The quadrupole polarizability of a harmonic well with a repulsive 1/r² core, in three dimensions

One particle moves in the 3D continuum with H = −½∇² + V and V = 3/(8r²) + r²/2. The positive function ψ = r^(1/2) exp(−r²/2) solves Hψ = Eψ with E = 2, and so is the ground state. For W = r² P₂(cos θ), bound α = 2⟨Wψ|(H − E)⁻¹|Wψ⟩/⟨ψ|ψ⟩ from both sides, using only averages in ψ. Bounds are rounded outwards. Widths are taken from the printed bounds; other table entries, intermediate steps and diagnostics use unrounded values.

As an exception, percentages come from the printed numbers.

The density ψ² has ⟨r²⟩ = 2, ⟨r⁴⟩ = 6 and ⟨r⁶⟩ = 24. With u = rψ′/ψ, ⟨u²r²⟩ = 37/2, ⟨u²r⁴⟩ = 195/2 and ⟨u²r⁶⟩ = 606, and by parts ⟨2urᵏ⟩ = −(k + 3)⟨rᵏ⟩. The angular factor Y = P₂(cos θ) has mean square 1/5, and −r²∇²Y = 6Y.

For a trial response Fψ, the energy above E is ½⟨|∇F|²⟩, so Hylleraas's principle reads α ≥ ⟨4FW − |∇F|²⟩. With F = f(r)Y this is (1/5)⟨4fr² − f′² − 6f²/r²⟩. The best multiple of r² gives Kirkwood's α ≥ (1/5)×12²/20 = 36/25 = 1.44. Adding r⁴ gives the matrix [20, 84; 84, 528] and source v = (12, 48), so f = 48r²/73 − r⁴/73 and α ≥ (1/5)×(528/73) = 528/365 ≈ 1.4465.

From above, take any flow J that carries the induced charge, −∇·(ψ²J) = 2ψ²W. Then ⟨4FW − |∇F|²⟩ = ⟨|J|² − |J − ∇F|²⟩, so α ≤ ⟨|J|²⟩ (Thomson's principle), with no need for a gap. For J = aY r̂ + br∇Y, any a(r) fixes 6b = 2r³ + ra′ + (2 + 2u)a, and α ≤ (1/5)⟨a² + 6b²⟩. A purely angular flow gives α ≤ (2/15)⟨r⁶⟩ = 16/5 = 3.2. For a = cr, the bound is (1/30)[96 − 2×48c + Bc²], with B = 4×(37/2) − 15×2 = 44. At c = 12/11 it is α ≤ 16/11 ≈ 1.455. Two terms have B = [44, 180; 180, 1008] and the source 4v, so a = 96r/83 − 4r³/249 and α ≤ 1808/1245 ≈ 1.4523.

With n terms on each side (powers 2, 4, 6, 8, … in f, and one lower in a):
n | ms | α ≥ | α ≤ | width/α
1 | 0.6 | 1.440 | 1.455 | 1.0%
2 | 2 | 1.4465 | 1.4523 | 0.40%
3 | 3 | 1.4486 | 1.4515 | 0.20%
4 | 6 | 1.4494 | 1.4511 | 0.12%
6 | 14 | 1.45012 | 1.45083 | 0.049%
8 | 32 | 1.45035 | 1.45074 | 0.027%
12 | 86 | 1.45051 | 1.45067 | 0.011%

Before rounding, the width is exactly ⟨|J − ∇F|²⟩. Kirkwood's value, 36/25, is 0.73% too low. Read backwards with the last row, Unsöld's α ≤ 2⟨W²⟩/Δ limits the gap Δ from E to this channel's spectrum to at most 1.655.